Is there a gap in a chain of 3 species with biased exchange?

Each site of an infinite chain has the states |0⟩, |1⟩, |2⟩, and H = Σhᵢ, where hᵢ acts on 2 consecutive sites as P₁ + P₂ + P₃ + P₄, with orthogonal projectors on
P₁: 3|01⟩ − |10⟩
P₂: |02⟩ − 3|20⟩
P₃: |12⟩ − 4|21⟩
P₄: the span of |11⟩, |22⟩
Bound Δ, the infimum of the positive spectrum over all finite defects and domain walls between zero-energy states.

All bounds are rounded outwards (lower ones down, upper ones up). The percentage after “at least” comes from the printed bounds, and is rounded down.

The moves conserve the counts N(1) and N(2). Up to period 3, the repeating pattern on which no term acts is 0.

Upper bounds. H maps a finite defect in such patterns only to other shapes and positions of it, and any positive level among these is at least Δ (z is the Bloch phase per step, tried at ±1). A search of hundreds of defects for low levels gave this example:
- …000 1 000… only hops, in steps of 1. On it 10H = 10 − 3z − 3z⁻¹. At z = 1 this is 2/5.

On 3 sites, h₁+h₂ splits the strings on which it acts into connected classes:
001 010 100 (and 1 more with this spectrum): [[9,−3,0], [−3,10,−3], [0,−3,1]]/10, eigenvalues 0, 7/10, 13/10
011 101 110 (and 1 more with this spectrum): [[19,−3,0], [−3,10,−3], [0,−3,11]]/10, eigenvalues 7/10, 13/10, 2
012 021 102 120 201 210: [[163,−40,−51,0,0,0], [−40,177,0,0,−51,0], [−51,0,34,−51,0,0], [0,0,−51,163,0,−40], [0,−51,0,0,306,−51], [0,0,0,−40,−51,177]]/170, characteristic polynomial x(x − 2)(1700x² − 3400x + 1603)², eigenvalues 0, 0.761 (×2), 1.24 (×2), 2
111 (and 1 more with this spectrum): 2
112 121 211 (and 1 more with this spectrum): [[18,−4,0], [−4,17,−4], [0,−4,33]]/17, eigenvalues 13/17, 21/17, 2

Lower bounds. Let εₘ be the least nonzero level of m consecutive terms with open ends. Terms more than 1 apart commute, so their products are ≥ 0, and ‖h‖ ≤ 1. Squaring the block and adding its translates, as Knabe did, then gives Δ ≥ (mεₘ − 1)/(m − 1). A semidefinite program also finds a γ for which H² − γH splits into positive m-term pieces and positive distant products, so Δ ≥ γ.
m | largest matrix | εₘ ≥ | in the class of | Knabe | unknowns in the program | γ | seconds
2 | 6 | 7/10 | 001 | 2/5 | 5 | 0.400000 | 0.03
3 | 12 | 0.5757 | 0001 | 0.363 | – | not run | <0.01
4 | 30 | 0.5145 | 00001 | 0.352 | – | not run | 0.02
5 | 90 | 0.4803 | 000001 | 0.350 | – | not run | 0.04
6 | 210 | 0.4594 | 0000001 | 0.351 | – | not run | 0.2

A short certificate, checked exactly, is M = {h₁,h₂} + ΣᵢΣ_P aᵢ(P) Pᵢ ≥ 0, where h = ΣP:
projector | a₁, a₂ | 1 − Σa
P₁, P₂, P₄ | 3/10, 3/10 | 2/5
P₃ | 1/3, 4/15 | 2/5
The anticommutators have total weight 1 at distance 1, as in H², and farther terms commute and have products ≥ 0. So the translates of M add up to at most H² − (2/5)H, and Δ ≥ 2/5. On each class of connected states on which a term acts, M is
001 010 100 (and 1 more with this spectrum): [[27,−36,9], [−36,48,−12], [9,−12,3]]/100, eigenvalues 0 (×2), 39/50
011 101 110 (and 1 more with this spectrum): [[237,−66,9], [−66,48,−42], [9,−42,53]]/100, eigenvalues 0, 39/50, 13/5
012 021 102 120 201 210: [[1997,−1520,−702,459,360,0], [−1520,2393,360,0,−3276,459], [−702,360,408,−702,0,360], [459,0,−702,2017,360,−1600], [360,−3276,0,360,11016,−3276], [0,459,360,−1600,−3276,2713]]/5100, eigenvalues 0, 0.0358, 0.0564, 0.651, 0.685, …
111 (and 1 more with this spectrum): 13/5
112 121 211: [[3757,−2704,480], [−2704,3306,−4640], [480,−4640,21641]]/8670, eigenvalues 0.0372, 0.642, 2.63
122 212 221: [[3791,−2840,480], [−2840,3816,−4504], [480,−4504,21097]]/8670, eigenvalues 0.0610, 0.681, 2.57

The certificate meets the defect's level, so Δ = 2/5 exactly. The level ε₆ exceeds Δ by at least 14%.